TM gap above band 2 of a hexagonal photonic crystal of round rods, with plane group p6mm

Light in the plane of an infinite crystal obeys −∇²E = (2πν)² εE, for the field perpendicular to the plane, where ν is 1 over the vacuum wavelength. The cell is spanned by two unit vectors 120° apart. With centres in fractional coordinates, ε = 9 in discs of radius 0.19 centred at (1/3, 2/3) and (2/3, 1/3); and ε = 1 elsewhere. Bound max ν₂(k) and min ν₃(k) over the Brillouin zone.

Bounds, including that on |k|, are rounded outwards (lower ones down, upper ones up). So are the percentages that bound gap/midgap, which come from the printed bounds on ν.

Wave vectors are listed in the reciprocal basis, so exp(2πi G·r) is periodic for integers G = (h, j), and |G|² = (4/3)[h² + hj + j²]. The discs fill f = 2×π×0.19²/(√3/2) ≈ 0.2619 of the cell. So ε has mean 3.095 and Fourier coefficients 8 × f F S, where F = 2J₁(x)/x at x = 2π|G| × radius, and S is the mean of exp(−2πi G·r) over the centres. These are the first few, with each entry calculated from unrounded values:

G | G² | x | F | S | coefficient
(1, 0) | 4/3 | 1.38 | 0.781 | −0.5 | −0.818
(1, 1) | 4 | 2.39 | 0.438 | 1 | 0.918
(2, 0) | 16/3 | 2.76 | 0.307 | −0.5 | −0.322
(2, 1) | 28/3 | 3.65 | 0.042 | −0.5 | −0.044
(3, 0) | 12 | 4.14 | −0.056 | 1 | −0.118
(2, 2) | 16 | 4.78 | −0.123 | 1 | −0.258
(3, 1) | 52/3 | 4.97 | −0.130 | −0.5 | 0.137

Write [g] for a function's matrix in the kept plane waves. Ritz's method, with [ε], gives upper bounds. By Cauchy–Schwarz, multiplication by a positive g is at least the operator that is [1/g]⁻¹ on those waves and 0 on the rest. Apply that to g = c − ε, with a constant c > 9. The omitted waves then decouple and see ε = c. So replacing [ε] by c − [1/g]⁻¹ gives lower bounds, so long as each omitted wave has |k + G|² ≥ cν².

For example, at k = (1/2, 0) keep the two waves with |k + G|² = 1/3, the next having 1. The better standing wave puts 0.2619 + 0.1022 of its square in the discs, so ν₁² ≤ (1/3)/(0.3641×9 + 0.6359×1), or ν₁ ≤ 0.292. For ν = 0.248, c ≈ 16.26, and the replacement's larger eigenvalue is c − 1/(0.3641×0.13774 + 0.6359×0.065531) ≈ 5.369, at most |k|²/ν² ≈ 5.420. So ν₁ ≥ 0.248 there.

Symmetry and time reversal leave 1/12 of the zone, a triangle with corners Γ = (0, 0), M = (1/2, 0) and K = (1/3, 1/3). There |k| ≤ 0.6667, so c = (least omitted |G| − 0.6667)²/0.67², rounded down, serves up to ν = 0.67. Where a coarse search puts the edges:

waves | next G² | c | ν₂ at Γ | ν₃ at K | time
13 | 16/3 | 6.01 | ≤ 0.440, no lower bound | ≤ 0.522, no lower bound | 4 ms
43 | 52/3 | 27.2 | [0.4257, 0.4306] | [0.4960, 0.5053] | 9 ms
121 | 48 | 87.3 | [0.42946, 0.43013] | [0.5029, 0.5045] | 31 ms
349 | 388/3 | 255 | [0.42993, 0.43006] | [0.50399, 0.50430] | 0.3 s

With 349 waves, the symmetry points and corners have:

k | vacuum ν² | ν₂ | ν₃
Γ | 0, 4/3 (×6) | [0.429, 0.431] | [0.626, 0.628]
M | 1/3 (×2), 1 (×2) | [0.329, 0.330] | [0.569, 0.570]
K | 4/9 (×3) | [0.317, 0.318] | [0.503, 0.505]

The quadratic form is convex in k. So on a triangle, the top Ritz value in the centre's two lowest states is greatest at a corner, and bounds ν₂ from above. Five triangles give ν₂ ≤ 0.4354:

corners | its ν there
Γ, (1/8, 0), (1/12, 1/12) | 0.4354, 0.4238, 0.4224
(1/12, 1/12), (1/4, 0), (1/6, 1/6) | 0.4240, 0.4045, 0.3956
(1/8, 0), (1/4, 0), (1/12, 1/12) | 0.4237, 0.4045, 0.4225
(1/6, 1/6), M, K | 0.4066, 0.3445, 0.3430
(1/4, 0), M, (1/6, 1/6) | 0.4043, 0.3394, 0.4041

For ν₃, take the lower-bound form, replace it by its tangent in k at the centre, and add a large penalty, of rank two, on its own two lowest states there. The least eigenvalue is then at most ν₃², and concave in k, so it's least at a corner. Five triangles give ν₃ ≥ 0.4838:

corners | its ν there
Γ, M, (1/6, 1/6) | 0.5887, 0.5121, 0.5668
(1/6, 1/6), (1/3, 1/12), (1/4, 1/4) | 0.5691, 0.5556, 0.5210
(1/4, 1/4), (1/3, 1/12), K | 0.5238, 0.5501, 0.4855
(1/3, 1/12), (5/12, 1/6), K | 0.5510, 0.5256, 0.4838
(1/3, 1/12), M, (5/12, 1/6) | 0.5570, 0.5654, 0.5229

Now bisect the worst cell repeatedly, each half keeping its parent's bound if that is better.

triangles | max ν₂ ≤ | min ν₃ ≥ | gap/midgap ≥ | time
1 + 1 | 0.4941 | 0.4428 | not proved | 0.1 s
5 + 5 | 0.4354 | 0.4838 | 10.5% | 0.6 s
20 + 20 | 0.4301 | 0.5038 | 15.7% | 2.5 s
20 + 80 | 0.4301 | 0.5039 | 15.8% | 8.0 s

So 0.4301 < ν < 0.5039 has no TM mode. Conversely ν₂ ≥ 0.42993 at Γ and ν₃ ≤ 0.5043 at K, which encloses both edges and limits the ratio to 16.0%. Before rounding, the cutoff's uncertainty in those two levels makes up nearly all of the enclosures' combined width. Those two Ritz states hold 97% and 61% of their electric energy where ε = 9.

With 151 waves and other sizes:

radius | max ν₂ | min ν₃
0.16 | [0.460, 0.462] | [0.565, 0.567]
0.18 | [0.438, 0.440] | [0.523, 0.526]
0.2 | [0.421, 0.423] | [0.482, 0.484]
0.22 | [0.409, 0.410] | [0.443, 0.445]

Raising ε anywhere lowers every frequency, so 0.44 < ν < 0.482 stays free of TM modes even if each radius errs independently by up to 0.01.